The best shape of cluster for the attractive Hubbard model on the pyrochlore lattice at n = 3/2

Spin-½ electrons move on an infinite three-dimensional lattice with sites A, B, C and D in each cell. Each cell's bonds, with the far end's cell offset in brackets, are A–B, A–C, A–D, B–C, B–D, C–D, B–A(1,0,0), C–A(0,1,0), D–A(0,0,1), B–D(1,0,−1), B–C(1,−1,0), C–D(0,1,−1). Each site has six bonds.

  H = −Σ_bonds t T_ij + Σ_sites U d_i,

with T_ij = Σ_σ (c†_iσ c_jσ + h.c.), n_i = n_i↑ + n_i↓ and d_i = n_i↑ n_i↓. Here t = 1 and U = −6. There are n = 3/2 electrons per site, or 6 per cell, and e is the ground-state energy per site.

Which of these clusters of seven sites gives the highest lower bound on e? Sites are named by position, so B100 is site B of cell (1,0,0).
  (a) A001 B001 B010 D010 A011 C100 D100
  (b) A001 B001 C001 B010 D010 C100 A101
  (c) A011 B011 C100 A101 C101 A110 D110
  (d) A001 B001 C001 B010 D010 C100 A110
  (e) A001 B001 C001 A010 B010 D010 C100
  (f) A001 B001 C001 A010 B010 D010 A011
  (g) A001 B001 C001 D001 B010 D010 A011
  (h) A010 B010 C010 D010 A011 C100 A110
  (i) A011 B011 C011 D011 C101 D110 A111

Bounds are rounded outwards (lower ones down, upper ones up). Gaps come from the printed numbers.

Averaging a ground state over the lattice's symmetries keeps its energy and gives equivalent terms equal means. All sites are equivalent. So if a cluster operator h has the same total coefficient, for each type of term, as one cell of H − μ Σ n_i, then 4e − 6μ = ⟨h⟩, which is at least the lowest level λ of h over all sectors of particle number and Sᶻ. Each bound has its own best μ, and a cluster's means refer to a mixture of the lowest states of h with the right density. A cell has twelve bonds, so with the sites numbered as listed, equal weights are:
cluster | bonds | shape | weight of a bond | of a site
(a) | 12 27 34 36 45 67 | path | 2 | 4/7
(b) | 12 13 23 27 35 45 46 | triangle, four dangling sites | 12/7 | 4/7
(c) | 12 25 27 36 45 57 67 | triangle, four dangling sites | 12/7 | 4/7
(d) | 12 13 23 35 45 46 47 67 | two triangles | 3/2 | 4/7
(e) | 12 13 23 36 45 46 56 57 | two triangles, one dangling site | 3/2 | 4/7
(f) | 12 13 23 36 37 45 46 56 67 | three triangles | 4/3 | 4/7
(g) | 12 13 14 23 24 34 36 37 56 67 | five triangles, one dangling site | 6/5 | 4/7
(h) | 12 13 14 23 24 26 27 34 45 67 | five triangles, one dangling site | 6/5 | 4/7
(i) | 12 13 14 23 24 25 26 27 34 56 57 67 | eight triangles | 1 | 4/7

Upper bounds come from trial states. Uncorrelated sites, filled at random so as to minimize just the on-site terms, have energy −4.5. A BCS state (on-site pair amplitudes up to 0.37) gives e ≤ −4.9963. Separate rods holding 17/24 of the bonds, in matrix-product states of bond dimension 50, give e ≤ −4.9106. A gap is the distance from a lower bound to −4.9963, relative to the energy −4.5 + 4.9963 = 0.4963 gained over the uncorrelated sites.

Each bound is at its best μ. N lists the particle numbers in one optimal mixture, with uncertified probabilities.
cluster | equal weights | optimized weights | gap | N | seconds
(a) | −6.5004 | −6.3067 | 264% | 10 (0.75), 12 (0.25) | 1
(b) | −6.1357 | −5.5322 | 108% | 10 (0.690), 11 (0.117), 12 (0.192), others (0.001) | 4
(c) | −6.2257 | −5.5140 | 104% | 10 (0.70), 11 (0.10), 12 (0.20) | 2
(d) | −5.7666 | −5.5489 | 111% | 10 (0.76), 12 (0.22), 13 (0.02) | 1
(e) | −5.8614 | −5.5195 | 105% | 10 (0.71), 11 (0.08), 12 (0.21) | 2
(f) | −5.6832 | −5.4145 | 84% | 10 (0.75), 12 (0.25) | 0.9
(g) | −5.5036 | −5.1657 | 34% | 10 (0.72), 11 (0.06), 12 (0.22) | 2
(h) | −5.5347 | −5.1604 | 33% | 10 (0.72), 11 (0.06), 12 (0.22) | 2
(i) | −5.2667 | −5.1115 | 23% | 10 (0.75), 12 (0.25) | 1

Cluster (i) is best either way. Reweighting helps (c) most, by 0.7117.

The weights of (a), at μ = 0.17, round to
  h = −1.51(T_12 + T_45)/2 − 4.26(T_27 + T_34)/2 − 6.23(T_36 + T_67)/2 − 0.17(d_1 + d_5)/2 − 5.45(d_2 + d_4)/2 − 11.44(d_3 + d_7)/2 − 6.94 d_6 − 0.77(n_1 + n_5)/2 − 0.34(n_2 + n_4)/2 + 0.22(n_3 + n_7)/2 + 0.21 n_6.
With 0, 1, 2, … electrons the lowest levels are about 0.00, −4.79, −12.27, −15.19, −19.80, −21.28, −23.76, −24.51, −25.61, −25.88, −26.245, −26.15, −26.252, −25.36, −25.36. The proved minimum gives e ≥ [−26.2522 + 0.17 × 6]/4 ≥ −6.3081. A separate certificate, not shown, has less rounded coefficients, and its own minimum over all particle numbers gives −6.3067.

The weights of (h), at μ = −1.72, round to
  h = −4.07(T_12 + T_23)/2 − 1.3 T_13 − 2.96(T_14 + T_34)/2 − 2.26 T_24 − 1.12(T_26 + T_27)/2 − 0.2 T_45 − 0.09 T_67 − 3.7(d_1 + d_3)/2 − 15.51 d_2 − 4.76 d_4 + 0.03 d_5 − 0.06(d_6 + d_7)/2 − 0.32(n_1 + n_3)/2 + 6.2 n_2 + 1.19 n_4 − 0.04 n_5 − 0.15(n_6 + n_7)/2.
The levels are about 0.00, −3.93, −9.36, −9.65, −10.07, −10.13, −10.25, −10.283, −10.313, −10.310, −10.323, −10.319, −10.323, −10.25, −10.24. The proved minimum gives e ≥ [−10.3233 − 1.72 × 6]/4 ≥ −5.1609. A separate certificate with less rounded coefficients gives −5.1604.

For (i), at μ = −1.79, h is the sum over rows of the coefficient times the average of the operators.
operators | equal share | mean at equal shares (uncertified) | optimized coefficient, rounded
T_ij, total −12:
  T_12, T_23, T_24, T_25, T_26, T_27 | 1/2 | 0.59 | −8.24
  T_13, T_14, T_34, T_56, T_57, T_67 | 1/2 | 0.13 | −3.76
d_i, total −24:
  d_1, d_3, d_4, d_5, d_6, d_7 | 6/7 | 0.79 | −4.22
  d_2 | 1/7 | 0.14 | −19.78
n_i, total 7.16:
  n_1, n_3, n_4, n_5, n_6, n_7 | 6/7 | 1.66 | −1.21
  n_2 | 1/7 | 0.53 | 8.37
The levels are about 0.00, −2.50, −6.43, −7.95, −9.60, −9.37, −9.66, −9.41, −9.689, −9.43, −9.706, −9.43, −9.706, −9.40, −9.680. The proved minimum gives e ≥ [−9.7060 − 1.79 × 6]/4 = −5.1115. Equal weights let ⟨n_1⟩ exceed ⟨n_2⟩ by 1.13, and the optimum brings both to about 1.50.

The gap 0.1152 of (i) splits among the terms of H by the difference of their uncertified means:
term | coefficient per site | mean in the bound | in the best trial state | part of the gap
T_ij | −3 | 0.2927 | 0.2627 | 0.090
d_i | −6 | 0.7056 | 0.7014 | 0.025

Two shapes can share H, each adding its own λ. Pairing (i) with (a), (b), (c), (d), (e), (f), (g) or (h) gains nothing at this precision.

Result: −5.1115 ≤ e ≤ −4.9963, a gap of 23%. The lower bound comes from cluster (i), as worked above.

With U tripled, the optimized bounds become (a) −14.3703, (b) −14.0514, (c) −14.0247, (d) −14.0715, (e) −14.0315, (f) −13.9288, (g) −13.8457, (h) −13.8403 and (i) −13.7969, so the lead is unchanged.